Moment hierarchy for the spin-1/2 XXZ model on the Cairo pentagonal lattice, J = (1, 1), Δ = 0.5

Spins 1/2 with Pauli matrices X, Y, Z sit on the infinite Cairo pentagonal lattice (the dual of the tiling 3².4.3.4). Its 2D cell has six sites (A1, A2, B1 to B4), and B2(0,−1) is B2 shifted by (0,−1) cells. Each cell's ten bonds form two symmetry classes:
class 1, J₁ = 1: A1–B1, A1–B2(0,−1), A1–B3, A1–B4, A2–B1(1,0), A2–B2, A2–B3, A2–B4(1,1) (making a connected net)
class 2, J₂ = 1: B1–B2, B3–B4(1,0) (making dimers)
H = Σ J (XᵢXⱼ + YᵢYⱼ + Δ ZᵢZⱼ) counts each bond once, with Δ = 0.5. Bound the ground-state energy per site, e.

Bounds and proved ranges are rounded outwards (lower ends down, upper ends up). Gaps and percentages come from the printed numbers.

Let t₁, t₂ be the means of ⟨XX + YY⟩ over each class and z₁, z₂ those of ⟨ZZ⟩ over each class. Then e = (4/3)t₁ + (1/3)t₂ + (2/3)z₁ + (1/6)z₂. Averaged over spin rotations about z, a bond has ⟨XX⟩ = ⟨YY⟩ = t/2. One bond splits into blocks with ZZ = −1 and 1, with levels −2.5, 1.5, 0.5. Term by term, e ≥ −(5/3) × 2.5 > −4.1667.

Any state bounds e from above. These repeat a unit along the given cell vectors, perhaps with commuting or disjoint gates on top, so that interval arithmetic can evaluate them on the infinite lattice.
optimized unit | repeated by | e ≤
twelve unentangled spins | (1,1) (1,−1) | −1.2761
twelve spins with 20 commuting gates exp(−iθSᶻSᶻ), one a bond, in local axes | (1,1) (1,−1) | −1.6013
one 12-site cluster | (1,1) (1,−1) | −1.5628
one 12-site cluster joined by three 4-site gates | (1,1) (1,−1) | −1.6592

The matrix ⟨P†Q⟩ over any list of operators is positive semidefinite in every state. A ground state averaged over symmetries keeps its energy, so entries can be equated under translations and 8 point operations, and many vanish or coincide by spin symmetries and time reversal. Optimizing over the remaining entries, or moments, is a semidefinite program, whose dual certificate is verified in interval arithmetic. Lists are centred on A1 and B1, with 1 included, and reach is the sum of an operator's sites' distances from the centre, in bonds. For example, with A1, B1, B3, B4 as sites 0 to 3, the matrix's real part includes
P \ Q | X₀ | X₁ | X₂ | iZ₀Y₂ | iZ₀Y₃
X₀ | 1 | (1/2)t₁ | (1/2)t₁ | (1/2)t₁ | (1/2)t₁
X₁ | (1/2)t₁ | 1 | ⟨X₁X₂⟩ | 0 | 0
X₂ | (1/2)t₁ | ⟨X₁X₂⟩ | 1 | −z₁ | 0
iZ₀Y₂ | (1/2)t₁ | 0 | −z₁ | 1 | ⟨Y₂Y₃⟩
iZ₀Y₃ | (1/2)t₁ | 0 | 0 | ⟨Y₂Y₃⟩ | 1

rung | operators added (how many at each centre) | moments | e ≥ | relative gap to −1.6592 | uncertified t₁, t₂, z₁, z₂ | seconds
1 | X, Y, Z to reach 1 (15+12); H's own bond strings to reach 1 (12+9) | 12 | −2.4155 | 46% | −1.22, −1.43, −0.34, −0.51 | <0.1
2 | X, Y, Z to reach 3 (75+72); H's own bond strings to reach 4 (48+42) | 212 | −2.3175 | 40% | −1.09, −1.40, −0.45, −0.60 | 0.1
3 | other Pauli strings on bonds to reach 4 (96+84) | 369 | −1.9716 | 19% | −0.92, −1.27, −0.36, −0.52 | 0.2
4 | products of spins two steps apart to reach 2 (126+99) | 944 | −1.9522 | 18% | −0.91, −1.26, −0.35, −0.52 | 0.6
5 | three-spin products to reach 2 (162+81) | 1109 | −1.9116 | 15% | −0.88, −1.23, −0.36, −0.53 | 1
6 | other Pauli strings on bonds to reach 8 (336+318); products of spins two steps apart to reach 5 (522+486); three-spin products to reach 3 (378+297) | 6992 | −1.8273 | 10% | −0.85, −1.16, −0.34, −0.49 | 83
Three-spin products live on connected triples.

Starting from rung 5's −1.9116, each group of operators is either dropped or extended by one shell, and the extensions' gains were used to choose rung 6:
operators | e ≥ if dropped | next reach (how many) | moments | e ≥ if extended
X, Y, Z | −1.9451 | 4 (123+117) | 1677 | −1.9088
H's own bond strings | −1.9172 | 5 (84+78) | 1516 | −1.9077
other Pauli strings on bonds | −1.9481 | 5 (168+156) | 1598 | −1.8862
products of spins two steps apart | −1.9485 | 3 (198+153) | 1461 | −1.8954
three-spin products | −1.9522 | 3 (378+297) | 1447 | −1.8729
Dropping three-spin products costs most, 0.0406 or 16% of that rung's gap. Of the extensions that were run, that of three-spin products gains most, 0.0387 or 15% of that rung's gap.

Rung 6 raises the −4.1667 found by hand to −1.8273, with a separate certificate that isn't printed. So −1.8273 ≤ e ≤ −1.6592, which is 0.3831 to 0.5512 below the unentangled state's −1.2761. Diagonalizing 12 sites with periods (1,1) (1,−1) gives an uncertified −1.8010. Minimizing and maximizing a mean under rung 5 and e ≤ −1.6592 bounds it too.
symmetry-averaged mean | rung 6, uncertified | best trial state | proved range
t₁ | −0.851 | −0.730 | −1.081 to −0.568
t₂ | −1.164 | −1.307 | −1.740 to 0.050
z₁ | −0.336 | −0.257 | not run
z₂ | −0.487 | −0.472 | −0.853 to 0.206
XX on A1–B2 (2 steps) | 0.167 | not run | −0.210 to 0.400
XX on A1–A2 (2 steps) | 0.074 | not run | −0.231 to 0.398
XX on A1–B1(1,0) (3 steps) | 0.049 | not run | −0.521 to 0.471
XX on A1–A1(1,0) (3 steps) | −0.164 | not run | not run
XX on A1–B1(−1,0) (4 steps) | 0.159 | not run | not run

At other values of Δ, rung 5 and a state with commuting gates, its repeating unit and angles chosen afresh for each row, give these bounds, beside the rung's uncertified means:
Δ | e ≥ | e ≤ | relative gap | t₁ | t₂ | z₁ | z₂ | XX on A1–B2
−0.1 | −1.5657 | −1.3818 | 13% | −0.91 | −1.20 | −0.27 | −0.42 | 0.22
0.1 | −1.6702 | −1.4448 | 16% | −0.91 | −1.22 | −0.30 | −0.46 | 0.21
0.3 | −1.7859 | −1.5187 | 18% | −0.90 | −1.23 | −0.33 | −0.50 | 0.20
0.7 | −2.0465 | −1.6908 | 21% | −0.86 | −1.22 | −0.38 | −0.56 | 0.18
0.9 | −2.1897 | −1.7857 | 23% | −0.85 | −1.20 | −0.41 | −0.58 | 0.16
1.3 | −2.4983 | −2.0446 | 22% | −0.80 | −1.15 | −0.45 | −0.62 | 0.14